A particle in a heptomino

· · A ·
B C D E
F · G ·

A to G are unit squares. Bound the lowest eigenvalue λ of the continuum −∇² in the lettered region, with ψ = 0 on its walls. Then bound the probabilities of some well-occupied squares.

Bounds, including those on probabilities, are rounded outwards (lower ones down, upper ones up). Gaps and the probabilities' ranges come from the printed bounds.

Enlarging the region lowers λ, so the enclosing 4×3 box gives λ ≥ π²(1/16 + 1/9) ≥ 1.713. Rounding it into a disc of the same area 7 also lowers it (Faber–Krahn), so λ ≥ 2.4048²π/7 ≥ 2.595. Along a wall-to-wall chord of length ℓ, the kinetic energy is at least π²/ℓ² per unit probability. Summed over the axis-parallel chords through a point, 1/ℓ² is 1/16 + 1/9 = 25/144 in D; 1/16 + 1/4 = 5/16 in B; 1/16 + 1 = 17/16 in C and E; 1/9 + 1 = 10/9 in A and G; 1/4 + 1 = 5/4 in F. So λ ≥ 25π²/144 ≥ 1.713.

The inscribed 4×1 rectangle BCDE gives λ ≤ 17π²/16 ≤ 10.49. A better trial state mixes the normalized ground states of three rectangles, each extended by zero: u₁ on BCDE (4×1, level 10.49), u₂ on ADG (1×3, level 10.97) and u₃ on BF (1×2, level 12.34). Where they overlap, (∫uᵢuⱼ, ∫∇uᵢ·∇uⱼ) is (0.415, 0.712) for u₁u₂; (0.144, 0.445) for u₁u₃. These are rounded to the safe side, and ψ = 10u₁ + 9u₂ + 2u₃ has ∫ψ² ≥ 265.46 and ∫|∇ψ|² ≤ 2132.89, so λ ≤ 8.035.

Hersch's method gives each shared edge its own number p, and adds p∫ψ² over that edge to the energy on one side and −p∫ψ² on the other, which changes nothing in total. Each square then separates into intervals with these Robin coefficients at their ends (∞ at walls), and λ is at least the lowest square's level. The table gives each interval's two coefficients and its ground state, with rounded constants and coordinates measured within the square, and adds up the exact levels, each rounded down.

square | x ends: ground state | y ends: ground state | level ≥
A | (∞, ∞): sin(πx) | (−2, ∞): sinh(1.92(1−y)) | 9.86 − 3.67 = 6.19
B | (∞, −0.7): sin(0.921x) | (2, ∞): sin(2.29(1−y)) | 0.84 + 5.23 = 6.07
C | (0.7, −1.9): cosh(1.94x + 0.38) | (∞, ∞): sin(πy) | −3.76 + 9.86 = 6.10
D | (1.9, 2): cos(1.70x − 0.84) | (2, 2): cos(1.72y − 0.86) | 2.90 + 2.96 = 5.86
E | (−2, ∞): sinh(1.92(1−x)) | (∞, ∞): sin(πy) | −3.67 + 9.86 = 6.19
F | (∞, ∞): sin(πx) | (∞, −2): sinh(1.92y) | 9.86 − 3.67 = 6.19
G | (∞, ∞): sin(πx) | (∞, −2): sinh(1.92y) | 9.86 − 3.67 = 6.19

Hence λ ≥ 5.86, set by D. Subdividing tightens this. Each row below uses the optimal p on its grid for the lower bound, and Rayleigh–Ritz with piecewise biquadratic functions for the upper one. Graded parts grow as 1:3:5:… from both ends.

parts per side | numbers p | functions | lower | upper | gap/upper | time
1 | 6 | 13 | 5.97 | 6.80 | 12% | 7 ms
2 equal | 40 | 81 | 5.97 | 6.73 | 11% | 10 ms
4 equal | 192 | 385 | 6.25 | 6.65 | 6.0% | 30 ms
8 equal | 832 | 1665 | 6.43 | 6.62 | 2.9% | 90 ms
8 graded | 832 | 1665 | 6.517 | 6.598 | 1.2% | 80 ms
16 graded | 3456 | 6913 | 6.570 | 6.594 | 0.36% | 0.5 s

The certificate's 5.86 closes 82% of the gap between Faber–Krahn's 2.595 and the upper bound 6.594.

Add a potential ±v where the ground state has probability P. As a trial state it gives λ(±v) ≤ λ ± vP, so with λ ≤ 6.594, Hersch's lower bounds on λ(+v) and λ(−v) confine P.

place | v | λ(+v) ≥ | λ(−v) ≥ | proved range of P | best trial state
D | 2 | 7.863 | 5.134 | 63.4% to 73.0% | 68.7%
C | 2 | 6.705 | 6.326 | 5.5% to 13.4% | 9.0%
A | 2 | 6.681 | 6.381 | 4.3% to 10.7% | 7.3%
E | 2 | 6.679 | 6.383 | 4.2% to 10.6% | 7.2%